Weighted Anderson clusters for a spin-½ Heisenberg strip with three sites, two triangles and two squares per cell

Each cell n ∈ ℤ has spins aₙ, bₙ and cₙ of length ½ (ħ = 1), and

H = Σₙ [2 (aₙ·bₙ + bₙ·cₙ) + aₙ·aₙ₊₁ + cₙ·cₙ₊₁ + aₙ·bₙ₊₁ + bₙ·cₙ₊₁ + cₙ·aₙ₊₂].

Bound the ground-state energy per cell, e, by sharing each coupling among its copies in a finite cluster, equally and then optimally.

Gaps come from the printed, rounded bounds.

If the translates of K add up to H, then e is at least K's lowest level. All bounds are verified and rounded outwards. On the consecutive sites b₁, c₁, a₂, b₂, c₂, a₃, b₃ (written b₁…b₃), equal shares give

K = a₂·b₂ + a₃·b₃ + b₁·c₁ + b₂·c₂ + a₂·a₃ + c₁·c₂ + a₂·b₃ + b₁·c₂ + c₁·a₃.

The sectors of K begin at −2.8234 for total spin ½ (14 multiplets), −1.922 for 3/2 (14), −0.088 for 5/2 (6) and 2.25 for 7/2 (1). So e ≥ −2.824.

The lowest multiplet has ⟨a₂·b₂⟩ = −0.44 and ⟨a₃·b₃⟩ = −0.13; ⟨b₁·c₁⟩ = −0.13 and ⟨b₂·c₂⟩ = −0.44. To first order, moving part of a positive coupling to a copy with a higher mean raises the level. Optimizing and rounding gives

K = 0.8 a₂·b₂ + 1.2 a₃·b₃ + 1.2 b₁·c₁ + 0.8 b₂·c₂ + a₂·a₃ + c₁·c₂ + a₂·b₃ + b₁·c₂ + c₁·a₃.

The sectors of K begin at −2.7074 for total spin ½, −1.893 for 3/2, −0.205 for 5/2 and 2.25 for 7/2. So e ≥ −2.708. This cluster's −2.707 in the table below uses the shares before rounding.

Matrix-product states of bond dimension χ give e ≤ −2.129 (χ = 2), −2.263 (χ = 4), −2.316 (χ = 8), −2.346 (χ = 16), −2.353 (χ = 32) and −2.354 (χ = 48). For 10 of the 22 clusters tried, picked by their results, the table has the lower bound with equal shares, that level's total spin, and the bound with optimized shares. A gap is the distance to −2.354 as a fraction of |e| ≈ 2.354.

cluster | spins | states | equal shares | total spin | gap | optimized | gap | time
b₁…b₃ | 7 | 128 | −2.824 | ½ | 20% | −2.707 | 15% | 0.01 s
a₁…b₃ | 8 | 256 | −2.892 | 0 | 23% | −2.626 | 12% | 0.04 s
a₁…c₃ | 9 | 512 | −2.730 | ½ | 16% | −2.535 | 7.7% | 0.05 s
a₁…a₄ | 10 | 1024 | −2.757 | 0 | 17% | −2.530 | 7.5% | 0.1 s
b₁…b₄ | 10 | 1024 | −2.765 | 0 | 17% | −2.573 | 9.3% | 0.07 s
c₁…c₄ | 10 | 1024 | −2.757 | 0 | 17% | −2.530 | 7.5% | 0.1 s
c₁…a₅ | 11 | 2048 | −2.658 | ½ | 13% | −2.459 | 4.5% | 0.2 s
b₁…a₅ | 12 | 4096 | −2.723 | 0 | 16% | −2.457 | 4.4% | 0.7 s
a₁…a₅ | 13 | 8192 | −2.557 | ½ | 8.6% | −2.430 | 3.2% | 1 s
c₁…a₆ | 14 | 16384 | −2.628 | 0 | 12% | −2.421 | 2.8% | 2 s

So −2.421 ≤ e ≤ −2.354. The lower bound comes from the row c₁…a₆, by a separate certificate that is not printed. Optimized, a₁…c₃ already beats the −2.557 of 13 spins with equal shares. On c₁…a₅ optimizing gains 0.199. With the rest kept equal, reweighting aₙ·bₙ and bₙ·cₙ alone recovers 20% of the unrounded gain; aₙ·aₙ₊₁, cₙ·cₙ₊₁, aₙ·bₙ₊₁, bₙ·cₙ₊₁ and cₙ·aₙ₊₂ alone, 50% (separate gains need not add up).

On c₁…a₆, the rounded shares below, listed from left to right, prove e ≥ −2.422. This cluster's −2.421 in the table above uses the shares before rounding. At the optimum, some state of the lowest level gives all copies of a term one mean. The means are uncertified.

term | copies' means at equal shares | new shares | common mean at the optimum | trial state
aₙ·bₙ | −0.55, −0.46, −0.39, −0.35 | 0.15, 0.71, 0.83, 0.31 | −0.453 | −0.459
bₙ·cₙ | −0.35, −0.39, −0.46, −0.55 | 0.31, 0.82, 0.72, 0.15 | −0.453 | −0.459
aₙ·aₙ₊₁ | 0.15, −0.20, 0.16, −0.45 | 0.26, 0.43, 0.28, 0.03 | −0.029 | −0.051
cₙ·cₙ₊₁ | −0.45, 0.16, −0.20, 0.15 | 0.03, 0.28, 0.43, 0.26 | −0.029 | −0.051
aₙ·bₙ₊₁ | −0.28, 0.02, −0.24 | 0.34, 0.45, 0.21 | −0.088 | −0.058
bₙ·cₙ₊₁ | −0.24, 0.02, −0.28 | 0.21, 0.45, 0.34 | −0.088 | −0.058
cₙ·aₙ₊₂ | −0.42, −0.32, −0.32, −0.42 | 0.15, 0.35, 0.35, 0.15 | −0.373 | −0.302

Periodic rings have the uncertified energies per cell −2.2526 for 3 cells (above [−2.421, −2.354]), −2.4406 for 4 (below) and −2.3302 for 5 (above).

With coupling J on aₙ·aₙ₊₁, cₙ·cₙ₊₁, aₙ·bₙ₊₁, bₙ·cₙ₊₁ and cₙ·aₙ₊₂, the cluster b₁…b₃ has these rounded best shares. The upper bounds use χ ≤ 16.

J | equal-share bound | shares of aₙ·bₙ | bₙ·cₙ | e ≥ | e ≤
0.25 | −2.507 | 1.75, 0.25 | 0.25, 1.75 | −2.169 | −2.060
0.5 | −2.528 | 1.45, 0.55 | 0.55, 1.45 | −2.332 | −2.137
1.5 | −3.767 | 0.25, 1.75 | 1.75, 0.25 | −3.423 | −2.648
2 | −4.866 | 0, 2 | 2, 0 | −4.5 | −3.067